⁵¹Mn in the d3/2–f7/2 shell model with a quadrupole force, spin 5/2

⁵¹Mn is modelled as nine protons and ten neutrons outside an inert ³²S core, in the finite basis of the orbits 0d3/2 and 0f7/2 at ε = 0 and 2.9 MeV. They interact only through the force −0.07 MeV·(r₁r₂/b²)² P₂(cos θ₁₂) between distinct nucleons, for oscillator orbitals of length b. Bound E, the lowest of the 170 levels with spin I = 5/2 and either parity.

Bounds are rounded outwards (lower ones down, upper ones up). Gaps come from the printed numbers.

Diagonal elements of the interaction V, in MeV:
d3/2–d3/2, J = 0…3: −0.172, −0.034, 0.103, −0.034
d3/2–f7/2, J = 2…5: −0.158, 0.052, 0.137, −0.073 (T = 0) and −0.158, 0.052, 0.137, −0.073 (T = 1)
f7/2–f7/2, J = 0…7: −0.338, −0.273, −0.158, −0.016, 0.113, 0.177, 0.113, −0.158
Between J = 0 pairs in d3/2, f7/2, V ≈ [−0.172, 0; 0, −0.338].

Average over all determinants of protons (d3/2)⁴ (f7/2)⁵, neutrons (d3/2)⁴ (f7/2)⁶. Pair counts times means of the unrounded V, isospin 0 then 1, are 10·(−0.034) + 18·0.057 for d3/2–d3/2 and 16.875·(−0.037) + 38.125·0.048 for f7/2–f7/2, with a mean of 0 for the other 88 pairs. With Σε = 31.9, this centroid, taken without regard to spin, is 33.79.

H is the sum over 171 pairs of V + (ε₁ + ε₂)/18, whose lowest eigenvalues, with their (J, T), are at least −0.172 (0⁺, 1), −0.035 (1⁺, 0), −0.035 (3⁺, 0), −0.016 (0⁺, 1) and 0.003 (2⁻, 0). So E ≥ 171·(−0.172) ≥ −29.42. By Sasaki's bound one pair state holds at most (19 − 1)/2 = 9 pairs, so filling the multiplets gives E ≥ 27·(−0.172) + 27·(−0.035) + 63·(−0.035) + 27·(−0.016) + 27·0.003 ≥ −8.15.

Minimizing ⟨H⟩ over two-body density matrices that obey necessary conditions gives a lower bound. Coupled to good angular momentum, the matrix has 24 entries, with ⟨I²⟩ = 35/4 (which fixes the spin only on average) and ⟨T²⟩ ≥ 3/4. D, Q and G require ⟨O†O⟩ ≥ 0 for O = aa, a†a† and a†a, and T1 and T2 require ⟨O†O + OO†⟩ ≥ 0 for a†a†a† and a†a†a, in blocks labelled by the rank, parity and isospin of O. Where a row's optimum clearly violates a block not yet imposed, one is named.
conditions | blocks, largest size | E ≥ | gap | violated eigenvalue | time
D | 16, 2 | −17.03 | 3721% | G(1⁺, 0): −32 | 20 ms
DQ | 32, 2 | 31.16 | 98% | G(7⁺, 0): −0.38 | 30 ms
DG | 40, 2 | 31.17 | 97% | Q(5⁺, 0): −0.22 | 30 ms
DQG | 56, 2 | 31.99 | 35% | T2(1/2⁻, 1/2): −0.11 | 40 ms
+T1 | 89, 7 | 31.99 | 35% | T2(1/2⁻, 1/2): −0.11 | 80 ms
+T2 | 128, 20 | 32.24 | 17% | – | 0.3 s
From above, diagonalization in the better parity sector (582 states, 0.3 s) gives 32.46. So 32.24 ≤ E ≤ 32.46 MeV, with the lower bound from the +T2 row, whose own certificate isn't printed. Gaps to that upper bound are shares of 1.33 MeV, the trial state's gain below the centroid.

In the trial state, the DQG certificate's squares make up its gap of 0.47 MeV (G 68%, Q 32%). Of its 24 G blocks, these matter most. Listed, from unrounded values, are the lowest eigenvalue at the DQ optimum, the MeV lost if the block is dropped, and its squares' value in the trial state.
block | eigenvalue | loss | value
(3⁺, 0) | −0.30 | 0.12 | 0.15
(1⁺, 1) | −0.30 | 0.072 | 0.16

The orbits' occupations (uncertified), and the number of pairs in the fullest J = 0 isotriplet:
optimum | d3/2 | f7/2 | pairs
DQ | 8.00 | 11.00 | 6.63
DQG | 8.00 | 11.00 | 3.00
+T1 | 8.00 | 11.00 | 3.00
+T2 | 8.00 | 11.00 | 3.00
diagonalization | 8.00 | 11.00 | 3.00

The lowest level of each of these spins, with the same H, has these two lower bounds and upper bound:
I | DQG | +T2 | E ≤
1/2 | 31.94 | 32.19 | 33.21
3/2 | 31.96 | 32.21 | 32.96
5/2 | 31.99 | 32.24 | 32.46
7/2 | 32.04 | 32.30 | 32.56
9/2 | 32.10 | 32.37 | 32.77
11/2 | 32.18 | 32.46 | 32.83
13/2 | 32.27 | 32.56 | 33.20
These figures can't order I = 1/2, 3/2, 7/2, 9/2 or 11/2 against I = 5/2. Above the I = 5/2 level, I = 13/2 lies at 0.10 to 0.96 MeV.